BHe⁶⁺ at a bond length of 8, lowest δ state: bounding the electron's mean position along the axis from both sides by a moment bootstrap

An electron moves around two fixed nuclei on the z axis: A, of charge 5, at z = −4, and B, of charge 2, at z = 4. The boron nucleus is A, not B. The electron's distances are a from A and b from B. E is the lowest level with angular momentum 2 about the z axis. In atomic units, without the constant Coulomb energy between A and B,
  H = −∇²/2 + V, with V = −5/a − 2/b.
Take it as known from a trial state that E ≤ −1.63434. The trial state's other means are not bounds, however. The task is to bound the electron's mean position along the axis in the exact state, without a basis set.

Use the prolate spheroidal coordinates λ = (a + b)/8 and μ = (a − b)/8, and let p = λ² − μ², so that λ ≥ 1, −1 ≤ μ ≤ 1 and V = 3μ/(4p) − 7λ/(4p). The lowest state is unique and has no nodes beyond those that its symmetry forces, so it is χ times a function of λ and μ, where χ = (x + iy)². As ∇²χ = 0, ∇²(χf) = χΔf, where Δf = ∇²f + 2∇χ·∇f/χ. Then
  |∇λ|² = (λ² − 1)/(16p), |∇μ|² = (1 − μ²)/(16p), ∇λ·∇μ = 0, Δλ = 3λ/(8p), Δμ = −3μ/(8p).
The quantity to bound is the mean of O = 4λμ. In the trial state, which comes from a large variational calculation, this mean is about −3.936 (computed).

Let ψ be the lowest state, ⟨X⟩ the mean of X with weight |ψ|², and g = ∇ ln(ψ/χ). For any function f, ⟨f(H − E)⟩ = 0, which after integrating by parts reads
  ⟨f|g|²/2 + f(V − E) − Δf/4⟩ = 0.
For any vector field Y, integrating by parts gives
  ⟨Y·g + div Y/2⟩ = 0,
where div includes the weight |χ|², so that div(h∇v) = ∇h·∇v + hΔv. Here Y and ∇f must stay bounded near the charges, have no jumps, and grow at most like a power, so that no boundary term is left. The bootstrap keeps a few of these identities, forgets that they come from a wave function, and allows any probability distribution of the configuration and of g that satisfies them. The bound is the most extreme mean of any allowed distribution. An identity that this distribution already satisfies can't improve it alone. One that it violates may not either, if other distributions tie with it. To prove a bound, add the identities with multipliers, so that f and Y become sums. Completing the square in g gives
  ⟨f(V − E) − Δf/4 + div Y/2 − |Y|²/(2f)⟩ ≤ 0, provided that f ≥ 0.
As f ≥ 0, this stays true with E raised to −1.63434. Call the function in these brackets U. Then if O + U ≥ C everywhere, ⟨O⟩ ≥ C, and if O − U ≤ C everywhere, ⟨O⟩ ≤ C. “Proved” means that this was verified rigorously for all configurations by Bernstein subdivision. Proved bounds are rounded outwards. Limits are for ε → 0⁺, and a vanishing probability can still add to a mean that is large there. The distributions are rounded, so they meet even the kept identities only to within about 3% of their terms.

Each round scans a list of 26 simple identities for single additions, taking each f with its matching Y. It also looks for groups, by adding all the identities up to some degree and, if they gain, dropping the least useful in turn. It sets aside additions that gain too little, are numerically doubtful, or would bring more than 6 new identities or 14 in all. Of the rest it keeps the one with the largest estimate of ln(old gap/new gap)/(n + 1), even if another has a better bound. Here n is the number of identities added, and the gap is to the trial state's mean of O. Any other additions shown are picked afterwards, and only if their bounds are worse and don't nearly tie. The tests on the distributions also come afterwards, and play no part in the choice.

First the lower bound. Start with (1) and (2):
  (1) f = 1: ⟨|g|²⟩/2 + 3⟨μ/p⟩/4 − 7⟨λ/p⟩/4 − E = 0.
  (2) Y = ∇λ: ⟨∇λ·g⟩ + 3⟨λ/p⟩/16 = 0.
No bound is found with these alone, so the search first adds (3) and (4):
  (3) Y = μ∇μ: ⟨μ∇μ·g⟩ + ⟨1/p⟩/32 − 7⟨μ²/p⟩/32 = 0.
  (4) f = λ: ⟨λ|g|²⟩/2 − 3⟨λ/p⟩/32 − 7⟨λ²/p⟩/4 + 3⟨λμ/p⟩/4 − E⟨λ⟩ = 0.
With f = 0.9 + 2.5λ and Y = 25∇λ − 36μ∇μ, ⟨O⟩ ≥ −4.82 is proved.
The allowed distribution with the smallest ⟨O⟩ is about this one (computed), which no wave function has:
  probability 0.79 at λ = 1.223, μ = −0.82 (1.6 from A), with g = −6.32∇λ − 7.46∇μ
  probability 0.21 at λ = 1.97, μ = −1 (on the axis, 3.9 from A), with g = −4.29∇λ − 6.18∇μ

Round 1. Some of the candidate identities, tested on this distribution with E = −1.63434:
  (5) Y = μ∇λ: ⟨μ∇λ·g⟩ + 3⟨λμ/p⟩/16 = 0.
    Here the left side is 0.210 − 0.207 ≈ 0.003.
  (6) f = μ: ⟨μ|g|²⟩/2 + 3⟨μ/p⟩/32 − 7⟨λμ/p⟩/4 + 3⟨μ²/p⟩/4 − E⟨μ⟩ = 0.
    Here the left side is −1.06 − 0.08 + 1.94 + 0.54 − 1.40 ≈ −0.06.
  (7) Y = λ∇λ: ⟨λ∇λ·g⟩ + 7⟨λ²/p⟩/32 − ⟨1/p⟩/32 = 0.
    Here the left side is −0.341 + 0.376 − 0.032 ≈ 0.003.
  (8) Y = λ∇μ: ⟨λ∇μ·g⟩ − 3⟨λμ/p⟩/16 = 0.
    Here the left side is −0.179 + 0.207 ≈ 0.028.
Adding identities to those kept so far would give (computed):
  (5): ⟨O⟩ ≥ −4.76
  (5) and (6): ⟨O⟩ ≥ −4.66
  (5), (6), (7) and (8): ⟨O⟩ ≥ −4.01
Keep (5), (6), (7) and (8). Leaving one of them out would give, for example (computed):
  (5), (6) and (7) alone: ⟨O⟩ ≥ −4.62
  (5), (6) and (8) alone: ⟨O⟩ ≥ −4.28
With f = 2.52 + 17.18λ − 19.7μ and Y = (28.4 + 115λ − 129μ)∇λ + (120λ − 131.7μ)∇μ, ⟨O⟩ ≥ −4.014 is proved.
The allowed distribution with the smallest ⟨O⟩ is about this one (computed), which no wave function has:
  probability 0.978 at λ = 1.246, μ = −0.8 (1.8 from A), with g = −6.93∇λ − 6.42∇μ
  probability 0.016 at λ = 1.05, μ = 0.2 (3.4 from B), with g = −7.42∇λ − 6∇μ
  probability 0.006 at λ = 1.17, μ = 1 (on the axis, 0.68 from B), with g = −11.6∇λ − 3∇μ
  probability 0.042ε at λ = 1/ε + 1, μ = −1 (far away, on the axis, on the side of A), with g = −6.69∇λ − 6.98∇μ

Round 2. Some of the candidate identities, tested on this distribution with E = −1.63434:
  (9) Y = λμ∇μ: ⟨λμ∇μ·g⟩ + ⟨λ/p⟩/32 − 7⟨λμ²/p⟩/32 = 0.
    Here the left side is 0.153 + 0.043 − 0.191 ≈ 0.005.
  (10) f = λμ: ⟨λμ|g|²⟩/2 + 3⟨λμ²/p⟩/4 − 7⟨λ²μ/p⟩/4 − E⟨λμ⟩ = 0.
    Here the left side is −1.41 + 0.66 + 2.28 − 1.64 ≈ −0.11.
  (11) Y = λμ∇λ: ⟨λμ∇λ·g⟩ + 7⟨λ²μ/p⟩/32 − ⟨μ/p⟩/32 = 0.
    Here the left side is 0.268 − 0.286 + 0.026 ≈ 0.008.
  (12) Y = μ²∇λ: ⟨μ²∇λ·g⟩ + 3⟨λμ²/p⟩/16 = 0.
    Here the left side is −0.169 + 0.164 ≈ −0.005.
  (13) Y = ∇μ: ⟨∇μ·g⟩ − 3⟨μ/p⟩/16 = 0.
    Here the left side is −0.160 + 0.157 ≈ −0.003.
Adding identities to those kept so far would give (computed):
  (9): ⟨O⟩ ≥ −4.005
  (12): no gain (meaning under about 1% of what is left to gain)
  (10) and (11): ⟨O⟩ ≥ −3.958
  (13): ⟨O⟩ ≥ −4.008
Keep (10) and (11). Leaving one of them out would give, for example (computed):
  (10) alone: ⟨O⟩ ≥ −3.961
  (11) alone: ⟨O⟩ ≥ −3.983
With f = 3.344 + 11.131λ − 12.56μ − 1.91λμ and Y = (24.43 + 80λ − 90μ − 5λμ)∇λ + (90λ − 95.9μ)∇μ, ⟨O⟩ ≥ −3.96 is proved.
The allowed distribution with the smallest ⟨O⟩ is about this one (computed), which no wave function has:
  probability 0.484 at λ = 1.223, μ = −0.8 (1.7 from A), with g = −6.9∇λ − 6.47∇μ
  probability 0.26 at λ = 1.231, μ = −0.77 (1.8 from A), with g = −6.9∇λ − 6.47∇μ
  probability 0.16 at λ = 1.278, μ = −0.57 (2.8 from A), with g = −6.95∇λ − 6.5∇μ
  probability 0.096 at λ = 1.296, μ = −1 (on the axis, 1.2 from A), with g = −6.85∇λ − 6.48∇μ
  probability 0.039ε at λ = 1/ε + 1, μ = −1 (far away, on the axis, on the side of A), with g = −6.52∇λ − 6.9∇μ
  probability 0.0039ε at λ = 1/ε + 1, μ = 1 (far away, on the axis, on the side of B), with g = −8.13∇λ − 9.76∇μ

Round 3. Some of the candidate identities, tested on this distribution with E = −1.63434:
  (12) as above.
    Here the left side is −0.167 + 0.165 ≈ −0.002.
  (14) f = μ²: ⟨μ²|g|²⟩/2 − ⟨1/p⟩/32 + 7⟨μ²/p⟩/32 − 7⟨λμ²/p⟩/4 + 3⟨μ³/p⟩/4 − E⟨μ²⟩ = 0.
    Here the left side is 0.87 − 0.03 + 0.16 − 1.54 − 0.44 + 1.00 ≈ 0.02.
  (15) Y = λ²μ∇μ: ⟨λ²μ∇μ·g⟩ + ⟨λ²/p⟩/32 − 7⟨λ²μ²/p⟩/32 = 0.
    Here the left side is 0.184 + 0.053 − 0.240 ≈ −0.003.
  (13) as above.
    Here the left side is −0.162 + 0.165 ≈ 0.003.
Adding identities to those kept so far would give (computed):
  (12): ⟨O⟩ ≥ −3.9555
  (12) and (14): ⟨O⟩ ≥ −3.9521
  (15): ⟨O⟩ ≥ −3.9480
  (13): ⟨O⟩ ≥ −3.9552
Keep (15). With f = 2.882 + 11.003λ − 10.05μ − 3.69λμ and Y = (21.18 + 79λ − 73μ − 18λμ)∇λ + (87λ − 85.5μ − 5.3λ²μ)∇μ, ⟨O⟩ ≥ −3.9485 is proved.

Round 4. Some of the candidate identities:
  (16) f = λ²: ⟨λ²|g|²⟩/2 + ⟨1/p⟩/32 − 7⟨λ²/p⟩/32 − 7⟨λ³/p⟩/4 + 3⟨λ²μ/p⟩/4 − E⟨λ²⟩ = 0.
  (17) Y = λ²∇λ: ⟨λ²∇λ·g⟩ + ⟨λ³/p⟩/4 − ⟨λ/p⟩/16 = 0.
Adding identities to those kept so far would give (computed):
  (13) and (16): ⟨O⟩ ≥ −3.9414
  (9): ⟨O⟩ ≥ −3.9478
  (16) and (17): ⟨O⟩ ≥ −3.9457
Keep (13) and (16). Leaving one of them out would give, for example (computed):
  (13) alone: no gain
  (16) alone: ⟨O⟩ ≥ −3.9458
With f = 9.0554 + 6.758λ − 12.123μ + 0.15λ² − 2.76λμ and Y = (59.534 + 54λ − 86μ − 10.6λμ)∇λ + (40 + 60λ − 95.641μ − 3λ²μ)∇μ, ⟨O⟩ ≥ −3.9417 is proved.

Now the upper bound. Start with (1) and (2).
No bound is found with these alone, so the search first adds (3) and (4).
With f = 3.5 + 5λ and Y = 70∇λ − 70μ∇μ, ⟨O⟩ ≤ −2.28 is proved.
The allowed distribution with the largest ⟨O⟩ is about this one (computed), which no wave function has:
  probability 0.83 at λ = 1.198, μ = −0.79 (1.6 from A), with g = −7.38∇λ − 5.83∇μ
  probability 0.17 at λ = 1.678, μ = 0.74 (3.8 from B), with g = −5.89∇λ + 4.36∇μ

Round 1. Some of the candidate identities, tested on this distribution with E = −1.63434:
  (10) as above.
    Here the left side is −0.90 + 0.63 + 1.76 − 0.94 ≈ 0.55.
  (11) as above.
    Here the left side is 0.132 − 0.220 + 0.024 ≈ −0.064.
  (13) as above.
    Here the left side is −0.131 + 0.141 ≈ 0.010.
  (7) as above.
    Here the left side is −0.330 + 0.367 − 0.034 ≈ 0.003.
  (8) as above.
    Here the left side is −0.152 + 0.164 ≈ 0.012.
Adding identities to those kept so far would give (computed):
  (10) and (11): ⟨O⟩ ≤ −3.16
  (13): ⟨O⟩ ≤ −2.37
  (7): ⟨O⟩ ≤ −2.45
  (8): ⟨O⟩ ≤ −2.34
Keep (10) and (11). Leaving one of them out would give, for example (computed):
  (10) alone: ⟨O⟩ ≤ −3.13
  (11) alone: ⟨O⟩ ≤ −2.82
With f = 4.8 + 1.8λ + 1.6λμ and Y = (37 − 5λμ)∇λ − 36μ∇μ, ⟨O⟩ ≤ −3.15 is proved.
The allowed distribution with the largest ⟨O⟩ is about this one (computed), which no wave function has:
  probability 0.92 at λ = 1.217, μ = −0.77 (1.8 from A), with g = −7.59∇λ − 5.05∇μ
  probability 0.08 at λ = 1.44, μ = 0.7 (3.0 from B), with g = −3.55∇λ + 2.8∇μ
  probability 0.0049ε at λ = 1/ε + 1, μ = −1 (far away, on the axis, on the side of A), with g = −25∇λ

Round 2. Some of the candidate identities, tested on this distribution with E = −1.63434:
  (18) f = λμ²: ⟨λμ²|g|²⟩/2 − ⟨λ/p⟩/32 + ⟨λμ²/p⟩/8 − 7⟨λ²μ²/p⟩/4 + 3⟨λμ³/p⟩/4 − E⟨λμ²⟩ = 0.
    Here the left side is 1.01 − 0.04 + 0.10 − 1.68 − 0.41 + 1.19 ≈ 0.17.
  (19) Y = λμ²∇λ: ⟨λμ²∇λ·g⟩ + 7⟨λ²μ²/p⟩/32 − ⟨μ²/p⟩/32 = 0.
    Here the left side is −0.187 + 0.210 − 0.020 ≈ 0.003.
  (13) as above.
    Here the left side is −0.129 + 0.143 ≈ 0.014.
  (5) as above.
    Here the left side is 0.174 − 0.172 ≈ 0.002.
  (7) as above.
    Here the left side is −0.313 + 0.359 − 0.034 ≈ 0.012.
Adding identities to those kept so far would give (computed):
  (18) and (19): ⟨O⟩ ≤ −3.51
  (13): ⟨O⟩ ≤ −3.26
  (5): ⟨O⟩ ≤ −3.17
  (7): ⟨O⟩ ≤ −3.23
Keep (18) and (19). Leaving one of them out would give, for example (computed):
  (19) alone: no gain
  (18) alone: ⟨O⟩ ≤ −3.43
With f = 5.74 + 0.8λ + 2λμ + 3.3λμ² and Y = (37 − 10λμ + 10λμ²)∇λ − 48μ∇μ, ⟨O⟩ ≤ −3.49 is proved.
The allowed distribution with the largest ⟨O⟩ is about this one (computed), which no wave function has:
  probability 0.887 at λ = 1.217, μ = −0.71 (2.0 from A), with g = −7.39∇λ − 4.86∇μ
  probability 0.082 at λ = 1.26, μ = −1 (on the axis, 1.0 from A), with g = −7.42∇λ − 5.72∇μ
  probability 0.026 at λ = 1.32, μ = 0.3 (4.1 from B), with g = −4.29∇λ + 1.8∇μ
  probability 0.005 at λ = 1.5, μ = −0.5 (4.0 from A), with g = −7.23∇λ − 3.59∇μ
  probability 0.02ε at λ = 1/ε + 1, μ = −0.6 (far away, on the side of A), with g = −12.2∇λ

Round 3. Some of the candidate identities, tested on this distribution with E = −1.63434:
  (13) as above.
    Here the left side is −0.136 + 0.146 ≈ 0.010.
  (5) as above.
    Here the left side is 0.181 − 0.179 ≈ 0.002.
  (12) as above.
    Here the left side is −0.140 + 0.138 ≈ −0.002.
Adding identities to those kept so far would give (computed):
  (13): ⟨O⟩ ≤ −3.66
  (5): ⟨O⟩ ≤ −3.51
  (12): ⟨O⟩ ≤ −3.51
Keep (13). With f = 11.6 + 0.41λ + 0.8λμ + 2.5λμ² and Y = (76.7 − 10λμ + 11λμ²)∇λ + (40 − 47.2μ)∇μ, ⟨O⟩ ≤ −3.65 is proved.
The allowed distribution with the largest ⟨O⟩ is about this one (computed), which no wave function has:
  probability 0.857 at λ = 1.215, μ = −0.72 (2.0 from A), with g = −7.12∇λ − 5.7∇μ
  probability 0.12 at λ = 1.296, μ = −1 (on the axis, 1.2 from A), with g = −7.25∇λ − 6.08∇μ
  probability 0.013 at λ = 1.76, μ = −0.3 (5.8 from A), with g = −6.81∇λ − 4.4∇μ
  probability 0.01 at λ = 1.33, μ = 1 (on the axis, 1.3 from B), with g = −4.72∇λ + 0.44∇μ
  probability 0.019ε at λ = 1/ε + 1, μ = −0.57 (far away, on the side of A), with g = −12.1∇λ

Round 4. Some of the candidate identities, tested on this distribution with E = −1.63434:
  (8) as above.
    Here the left side is −0.188 + 0.187 ≈ −0.001.
  (20) Y = μ²∇μ: ⟨μ²∇μ·g⟩ + ⟨μ/p⟩/16 − ⟨μ³/p⟩/4 = 0.
    Here the left side is −0.080 − 0.051 + 0.124 ≈ −0.007.
  (16) as above.
    Here the left side tends to +∞.
  (21) f = μ³: ⟨μ³|g|²⟩/2 − 3⟨μ/p⟩/32 + 3⟨μ³/p⟩/8 − 7⟨λμ³/p⟩/4 + 3⟨μ⁴/p⟩/4 − E⟨μ³⟩ = 0.
    Here the left side is −0.61 + 0.08 − 0.19 + 1.08 + 0.32 − 0.70 ≈ −0.02.
  (7) as above.
    Here the left side is −0.326 + 0.362 − 0.034 ≈ 0.002.
  (5) as above.
    Here the left side is 0.189 − 0.187 ≈ 0.002.
Adding identities to those kept so far would give (computed):
  (8): ⟨O⟩ ≤ −3.672
  (16), (20) and (21): ⟨O⟩ ≤ −3.888
  (7): no gain
  (5): ⟨O⟩ ≤ −3.668
Keep (16), (20) and (21). Leaving one of them out would give, for example (computed):
  (16) and (20) alone: ⟨O⟩ ≤ −3.802
  (20) and (21) alone: ⟨O⟩ ≤ −3.691
With f = 29.521 − 2.74λ + 0.6λ² + 1.53λμ − 2.6λμ² + 3.3μ³ and Y = (170.5 − 6λμ − 33.5λμ²)∇λ + (133 − 75.6μ − 80μ²)∇μ, ⟨O⟩ ≤ −3.885 is proved.

Together, −3.9417 ≤ ⟨O⟩ ≤ −3.885.